Relaxation rate of a birth–death process with mate-limited reproduction

A count n = 0, 1, 2, … rises by one at rate b(n) = 8 + 3n²/(n + 1) (inflow + mate-limited reproduction) and falls by one at rate d(n) = 0.25n(n + 4) + 8 min(n, 4) (recombination with an excess partner + service). Bound the generator's gap Δ, with no cut-off on n.

Bounds are rounded outwards (lower ones down, upper ones up). Percentages come from the printed bounds.

For any observable f, the differences f(n+1) − f(n) decay under a tridiagonal matrix whose row n is −d(n), a(n) = b(n) + d(n+1), −b(n+1). Constants drop out, so its lowest level is Δ. A positive trial vector with successive ratios v(n) gives Chen's Barta-type bound Δ ≥ inf κ(n), κ = a(n) − d(n)/v(n−1) − b(n+1)v(n).
With v = 1, κ = (2n³ − n² − 17n − 2)/[4(n + 1)(n + 2)] for n ≥ 4, and runs 7.75, 7.25, 7.5, 7.9, 0.35, 23/28, 73/56, …. Its least value is at n = 4, so Δ ≥ 7/20.
With v = 7/5, κ = (10n⁴ − 28n³ + 433n² + 1477n + 1426)/[140(n + 1)(n + 2)] for n ≥ 4, and runs 3.95, 713/140, 246/35, 9.22, 501/140, 533/140, 4.18, …. Its least value is at n = 4, so Δ ≥ 501/140.

From π(n+1)/π(n) = b(n)/d(n+1), the equilibrium π runs 0.386, 0.334, 0.167, 0.069, 0.025, 0.010, 0.0045, 0.0021, …, with median 1. Hardy's inequality gives Δ ≥ 1/(4B), where B is the largest product of a tail's probability and the resistance Σ1/(πb) between it and the median. From the unrounded π, the largest on each side are 1/b(0) = 1/8 for n = 0 and 0.112 × 0.814 for n ≥ 3. So Δ ≥ 1/(4 × 0.125) ≥ 2.00.

To force κ ≥ x, take p(n) = b(n+1)v(n) from the pivots p(n) = a(n) − x − b(n)d(n)/p(n−1):
n | b | d | a | p at x = 6, rounded down | at 6.2, up
0 | 8 | 0 | 17.25 | 11.2 | 11.1
1 | 9.5 | 9.25 | 28.5 | 14.6 | 14.4
2 | 12 | 19 | 41.25 | 19.6 | 19.3
3 | 14.75 | 29.25 | 54.75 | 26.7 | 26.2
4 | 17.6 | 40 | 60.85 | 28.4 | 27.8
5 | 20.5 | 43.25 | 67.5 | 30.2 | 29.5
6 | 164/7 | 47 | 2091/28 | 32.2 | 31.2
7 | 26.375 | 51.25 | 82.375 | 34.3 | 32.9
8 | 88/3 | 56 | 1087/12 | 36.6 | 34.5
9 | 32.3 | 61.25 | 99.3 | 39.2 | 35.8
10 | 388/11 | 67 | 4775/44 | 42.2 | 36.4
11 | 38.25 | 73.25 | 118.25 | 45.8 | 35.1
12 | 536/13 | 80 | 6681/52 | 50.4 | 28.4
13 | 619/14 | 87.25 | 1949/14 | 56.6 | −2.82
14 | 47.2 | 95 | 150.45 | 65.2 | –
15 | 50.1875 | 103.25 | 162.1875 | – | –
As p(14) ≥ (5/4)b(15), continue with v = 5/4. Then κ(15 + j) − 6 ≥ (j⁴ + 62j³ + 1372j² + 12592j + 38716)/[20(j + 16)(j + 17)] ≥ 0, so Δ ≥ 6. The pivot −2.82 shows that a finite block has a level at or below 6.2, so Δ ≤ 6.2.

The same two tests, with x optimized:
pivots kept | tail v | Δ ≥ | Δ ≤ | width over the best upper bound | seconds
3 | 7/5 | 3.57 | 9.68 | 100.3% | 0.1
7 | 4/3 | 4.82 | 7.13 | 38% | 0.1
10 | 8/7 | 6.015 | 6.48 | 7.6% | 0.1
14 | 51/50 | 6.0921 | 6.154 | 1.0% | 0.1
17 | 1 | 6.09361 | 6.1033 | 0.16% | 0.1
21 | 1 | 6.09388 | 6.09435 | 0.0077% | 0.1
24 | 1 | 6.09391 | 6.09395 | <0.001% | 0.1

So 6.09391 ≤ Δ ≤ 6.09395, a width of under 0.001% of the upper bound. Hardy reaches 33% of that bound, and v = 7/5 reaches 59%. The test function n has ⟨b⟩/Var n ≈ 10.2/1.52, about 1.10 times that bound (uncertified).